Quantum free energy of scalar vibrations on the trellis lattice at T = 1/4

The infinite trellis lattice has sites A and B in each cell (r₁,r₂). The bonds are A–A(1,0), A–B, A–B(−1,0), A–B(0,−1), B–B(1,0) and their translates, where a bare letter means cell 0. Each site has one displacement u, with mass 1. Bonds have energy ½κ(u − u′)², with κ = 1 on every bond. With ħ and Boltzmann's constant 1, bound W, the excess of the quantum over the classical free energy per mode.

Bounds are rounded outwards (lower ones down, upper ones up), and the gaps between them come from the printed numbers.

W is the mean of g = T ln(sinh y/y), y = 2√x, over the eigenvalues x = ω² of D, the matrix of force constants. As a sum of T ln(1 + x/ν²) over Matsubara frequencies ν, g(x) has derivatives of alternating sign. The largest absolute row sum of D is 10, so x ≤ 10.

Summing the squares in a row of Dᵏ gives the diagonal of D²ᵏ.
D²: 5² + 5×1² = 30; D⁴: 30² + 10² + 2×9² + 2×8² + 4×2² + 6×1² = 1312; D⁶: 194² + 86² + 2×72² + 2×56² + 2×28² + 2×26² + 6×12² + 8×3² + 2² + 6×1² = 65538; D⁸: 1312² + 704² + 2×564² + 2×384² + 2×292² + 2×252² + 2×113² + 4×110² + 8×52² + 32² + 2×16² + 2×14² + 2×12² + 4×6² + 8×4² + 2×2² + 6×1² = 3543672.

For k = 0, 1, …, the moments mₖ = ⟨xᵏ⟩ begin 1, 5, 30, 194, 1312, 9160, 65538, 478140. The means of (10 − x)xᵏ begin 5, 20, 106, 628, 3960, 26062.

A Gauss, Radau or Lobatto rule replaces the spectrum by a few weighted nodes with the same moments up to order K, fixing none, one or both ends of x's range as nodes. The others are the roots of a polynomial that is orthogonal under the weight which vanishes at those ends. The rule integrates a Hermite interpolant of g, whose remainder has one sign, so rules with a node at 0 give lower bounds and the others upper bounds.
K = 1: Lobatto gives (1/2) g(0) + (1/2) g(10), so W ≥ 0.473.
   Gauss gives g(5), so W ≤ 0.571.
K = 2: Radau gives (1/6) g(0) + (5/6) g(6), so W ≥ 0.545.
   Radau gives (5/6) g(4) + (1/6) g(10) ≈ 0.400 + 0.158, so W ≤ 0.558.
K = 3: Lobatto gives (13/106) g(0) + 0.8029 g(53/10) + (7/94) g(10) ≈ 0 + 0.4785 + 0.0705, so W ≥ 0.5490.
   Gauss, from the roots of 5x² − 44x + 70, gives 0.37042 g((22 − √134)/5) + 0.62958 g((22 + √134)/5) ≈ 0.10474 + 0.44767, so W ≤ 0.5525.
K = 4: Radau, from the roots of 35x² − 370x + 862, gives (31/431) g(0) + 0.43808 g(3.4663) + 0.489998 g(7.10511) ≈ 0 + 0.187846 + 0.363132, so W ≥ 0.55097.
   Radau, from the roots of 65x² − 510x + 662, gives 0.2890106 g(1.64143) + 0.6809215 g(6.20472) + (31/1031) g(10) ≈ 0.066640 + 0.456704 + 0.028467, so W ≤ 0.55182.
K = 5: Lobatto, from the roots of 331x² − 3158x + 6344, gives 0.0574716 g(0) + 0.351694 g(2.87554) + 0.575651 g(6.66525) + 0.0151831 g(10) ≈ 0 + 0.12977 + 0.40708 + 0.01437, so W ≥ 0.55122.
   Gauss, from the roots of 31x³ − 413x² + 1514x − 1194, gives 0.186694 g(1.08213) + 0.47244 g(4.7549) + 0.34087 g(7.4856) ≈ 0.02983 + 0.25926 + 0.26240, so W ≤ 0.55149.
K = 6: Radau, from the roots of 398x³ − 5929x² + 26062x − 30762, gives (185/5127) g(0) + 0.2206929 g(1.88960) + 0.4777752 g(5.32287) + 0.2654484 g(7.68452) ≈ 0 + 0.057417 + 0.285694 + 0.208263, so W ≥ 0.551374.
   Radau, from the roots of 3646x³ − 45083x² + 150674x − 104874, gives 0.16202 g(0.94063) + 0.403890 g(4.28054) + 0.42792 g(7.1439) + 0.0061716 g(10) ≈ 0.022810 + 0.204399 + 0.318391 + 0.005843, so W ≤ 0.551443.

Gaps are relative to the last row's midpoint, W ≈ 0.551, and K = 9 is skipped.
K | W ≥ | W ≤ | gap/W
6 | 0.551374 | 0.551443 | 0.013%
7 | 0.551389 | 0.551411 | 0.0040%
8 | 0.5514008 | 0.5514071 | 0.0011%
10 | 0.55140329 | 0.55140391 | 0.00011%
11 | 0.55140343 | 0.55140365 | 4.0×10⁻⁵%
These rules and 20 exact moments took 0.05 s. The Wigner–Kirkwood series begins 5/6 − 2/3 + 3104/2835 − 10496/4725 ≈ −0.9598, with growing terms from the second on. At K = 8, knowing only x ≤ 20 gives W ≤ 0.5514088, and having no ceiling W ≤ 0.5514108, which multiply the gap by 1.3 and 1.6.

Doubling the mass of every A changes the moments to 1, 15/4, 147/8, 1629/16, 19363/32, …, and K = 11 then gives 0.43652362 ≤ W′ ≤ 0.43652376. The reduced isotopic partition-function ratio r per A has ln r = 2(W − W′)/T, so 0.9190373 ≤ ln r ≤ 0.9190403, where Bigeleisen and Mayer's first-order formula gives 1.67.